Handy–Bessis bounds for the asymmetric double well 0.1x⁴ + 0.25x³ − 2x² + 3x

A particle on the whole line has H = p² + V, with V = 0.1x⁴ + 0.25x³ − 2x² + 3x and ħ = 2m = 1. V has a local minimum of −35.8 at x ≈ −4.48; a local minimum of 1.35 at x ≈ 1.46; a local maximum of 1.36 at x ≈ 1.15. Bound the lowest level, E₀.

Bounds, including derived ones, are rounded outwards (lower ones down, upper ones up). Widths come from the printed numbers.

The lowest state has no node, so μₜ = ∫xᵗψ dx are the moments of a positive measure. For a test function h, (H − E)h = R with
  R = −h″ + (0.1x⁴ + 0.25x³ − 2x² + 3x − E)h.
At E = E₀, ∫Rψ dx = 0. Taking h = xᵗ gives
  0.1μₜ₊₄ + 0.25μₜ₊₃ − 2μₜ₊₂ + 3μₜ₊₁ − Eμₜ − t(t − 1)μₜ₋₂ = 0
With μ₀ = 1, in terms of E, μ₁, μ₂ and μ₃,
  μ₄ = 10E − 30μ₁ + 20μ₂ − 2.5μ₃
  μ₅ = −25E + 75μ₁ + 10Eμ₁ − 80μ₂ + 26.25μ₃
  μ₆ = 20 + 262.5E − 787.5μ₁ − 25Eμ₁ + 600μ₂ + 10Eμ₂ − 145.625μ₃
  μ₇ = (−800 − 23300E + 70860μ₁ + 4200Eμ₁ − 59200μ₂ − 400Eμ₂ + 15425μ₃ + 160Eμ₃)/16

Their Hankel matrix must be positive. For instance,
  μ₂μ₄ − μ₃² = 10Eμ₂ − 30μ₁μ₂ + 20μ₂² − 2.5μ₂μ₃ − μ₃² ≥ 0
Where that fails, some h has R > 0, which the integral above forbids at E₀. At E = −34.6,
  h = x⁴ + 18x³ + 118x² + 333x + 344.7
  h″ = 12x² + 108x + 236
  R = 0.1x⁸ + 2.05x⁷ + 14.3x⁶ + 29.8x⁵ − 29.68x⁴ + 396.975x³ + 4380.4x² + 12447.9x + 11690.62
R is positive, with minimum 0.50 at x ≈ −4.48. As h > 0 too, the local energy E + R/h exceeds E, and E₀ > −34.6 (Barta).
At E = −31.6,
  h = x⁶ + 27x⁵ + 297x⁴ + 1702x³ + 5362x² + 8830x + 5967
  h″ = 30x⁴ + 540x³ + 3564x² + 10212x + 10724
  R = 0.1x¹⁰ + 2.95x⁹ + 34.45x⁸ + 193.45x⁷ + 480.3x⁶ + 563.7x⁵ + 6541.4x⁴ + 53160.95x³ + 180431.2x² + 286717x + 177833.2
R is positive, with minimum 1.3 at x ≈ −5.13. Here h changes sign at x ≈ −5.53 and −3.45. Kept only where h < 0, so that hR < 0, the test function is a trial state of energy below E, so E₀ < −31.6.
The table has the best bounds found as more moments are used, each with an exactly checked h. Diagonalization guides the search for E. The interval's width is relative to the first excitation energy, E₁ − E₀ ≈ 5.01.

moments up to | matrix size | E₀ | width | seconds
x⁴ | 3 | ≥ −35.8 | — | 0.01
x⁶ | 4 | ≥ −35.8 | — | 0.02
x⁸ | 5 | ≥ −34.2 | — | 0.02
x¹⁰ | 6 | [−34.2, −32.1] | 0.42 | 0.03
x¹² | 7 | [−33.53, −32.4] | 0.23 | 0.03
x¹⁴ | 8 | [−33.42, −33.01] | 0.082 | 0.04
x¹⁶ | 9 | [−33.31, −33.13] | 0.036 | 0.05
x²⁰ | 11 | [−33.240, −33.208] | 0.0064 | 0.07
x²⁴ | 13 | [−33.2215, −33.2159] | 0.0011 | 0.09
x²⁸ | 15 | [−33.21835, −33.2172] | 2.3×10⁻⁴ | 0.1
x³² | 17 | [−33.21803, −33.21781] | 4.4×10⁻⁵ | 0.2
x⁴⁰ | 21 | [−33.217962, −33.2179535] | 1.7×10⁻⁶ | 0.5

Any positive factor may multiply both the measure and the test function, which changes the recursion. With moments up to x¹⁴, and factors scaled to the diagonalized state's size:

factor | E₀ | width
exp(−0.005x²) | [−33.41, −32.99] | 0.084
exp(−0.013x²) | [−33.39, −32.97] | 0.084
exp(−0.03x²) | [−33.35, −32.94] | 0.082

With the factor exp(−0.03x²),
  R = −h″ + 0.12xh′ + (0.1x⁴ + 0.25x³ − 2.0036x² + 3x + 0.06 − E)h
  0.1μₜ₊₄ + 0.25μₜ₊₃ − 2.0036μₜ₊₂ + 3μₜ₊₁ + [0.06(2t + 1) − E]μₜ − t(t − 1)μₜ₋₂ = 0
At E = −34.3,
  h = x⁶ + 20x⁵ + 160x⁴ + 670x³ + 1630x² + 2330x + 1595
  h′ = 6x⁵ + 100x⁴ + 640x³ + 2010x² + 3260x + 2330
  h″ = 30x⁴ + 400x³ + 1920x² + 4020x + 3260
  R = 0.1x¹⁰ + 2.25x⁹ + 18.9964x⁸ + 69.928x⁷ + 105.004x⁶ + 477.288x⁵ + 5030.532x⁴ + 23482.762x³ + 58272.258x² + 81103.4x + 51544.2
R is positive, with minimum 2.6 at x ≈ −4.45. Also h > 0, so E₀ > −34.3.
At E = −32.5,
  h = x⁸ + 26x⁷ + 276x⁶ + 1540x⁵ + 4890x⁴ + 9295x³ + 12360x² + 14950x + 11837
  h′ = 8x⁷ + 182x⁶ + 1656x⁵ + 7700x⁴ + 19560x³ + 27885x² + 24720x + 14950
  h″ = 56x⁶ + 1092x⁵ + 8280x⁴ + 30800x³ + 58680x² + 55770x + 24720
  R = 0.1x¹² + 2.85x¹¹ + 32.0964x¹⁰ + 173.9064x⁹ + 432.5264x⁸ + 762.856x⁷ + 7511.426x⁶ + 50605.938x⁵ + 161327.304x⁴ + 285276.83x³ + 367861.3868x² + 468307x + 360692.72
R is positive, with minimum 3.4 at x ≈ −4.99. Here h changes sign at x ≈ −5.55 and −3.30, so E₀ < −32.5.

moments up to | E₀ with this factor | width | seconds
x⁴ | ≥ −35.9 | — | 0.01
x⁶ | [−35.7, 1.8] | 7.5 | 0.03
x⁸ | [−34.4, −7.5] | 5.4 | 0.03
x¹⁰ | [−34.0, −31.5] | 0.50 | 0.04
x¹² | [−33.62, −32.72] | 0.18 | 0.03
x¹⁴ | [−33.35, −32.94] | 0.082 | 0.04
x¹⁶ | [−33.33, −33.169] | 0.032 | 0.05
x²⁰ | [−33.236, −33.208] | 0.0056 | 0.07
x²⁴ | [−33.2199, −33.2150] | 9.8×10⁻⁴ | 0.09
x²⁸ | [−33.21823, −33.2173] | 1.9×10⁻⁴ | 0.1
x³² | [−33.21806, −33.21789] | 3.4×10⁻⁵ | 0.2
x⁴⁰ | [−33.2179585, −33.2179525] | 1.2×10⁻⁶ | 0.5

Together, these bounds put E₀ in [−33.2179585, −33.2179535]. E₀ is concave in the coefficient of x² in V, with slope ⟨x²⟩. The same method gives E₀ ≥ −33.8105328 at −2.03 and E₀ ≥ −32.6308457 at −1.97. The chords to E₀ ≤ −33.2179535 at −2 put ⟨x²⟩ in [19.57, 19.76], and diagonalization gives 19.66.

Let E* be the lowest level for V = 0.1x⁴ + 0.25x³ − 2x² + 1.5x. With test functions exp(−0.03x²) h,
  R = −h″ + 0.12xh′ + (0.1x⁴ + 0.25x³ − 2.0036x² + 1.5x + 0.06 − E)h
  0.1μₜ₊₄ + 0.25μₜ₊₃ − 2.0036μₜ₊₂ + 1.5μₜ₊₁ + [0.06(2t + 1) − E]μₜ − t(t − 1)μₜ₋₂ = 0
  μ₄ = −0.6 + 10E − 15μ₁ + 20.036μ₂ − 2.5μ₃
  μ₅ = 1.5 − 25E + 35.7μ₁ + 10Eμ₁ − 65.09μ₂ + 26.286μ₃
  μ₆ = (528550 + 32857500E − 48723750μ₁ − 3125000Eμ₁ + 70145787μ₂ + 1250000Eμ₂ − 16350625μ₃)/125000
At E = −28,
  h = x⁴ + 18x³ + 117x² + 324x + 327
  h′ = 4x³ + 54x² + 234x + 324
  h″ = 12x² + 108x + 234
  R = 0.1x⁸ + 2.05x⁷ + 14.1964x⁶ + 27.0852x⁵ − 65.1812x⁴ + 119.6436x³ + 3129.9228x² + 9512.82x + 8941.62
R is positive, with minimum 0.17 at x ≈ −4.40. Also h > 0, so E* > −28.
At E = −24,
  h = x⁶ + 27x⁵ + 290x⁴ + 1577x³ + 4570x² + 6730x + 3985
  h′ = 6x⁵ + 135x⁴ + 1160x³ + 4731x² + 9140x + 6730
  h″ = 30x⁴ + 540x³ + 3480x² + 9462x + 9140
  R = 0.1x¹⁰ + 2.95x⁹ + 33.7464x⁸ + 177.6028x⁷ + 335.486x⁶ − 243.3572x⁵ + 2376.648x⁴ + 32337.362x³ + 109681.654x² + 159246.9x + 86739.1
R is positive, with minimum 2.9 at x ≈ −3.41. Here h changes sign at x ≈ −5.49 and −3.08, so E* < −24.
Moments up to x⁴⁰ put E* in [−26.6920294, −26.692021], and E* − E₀ in [6.5259241, 6.5259375].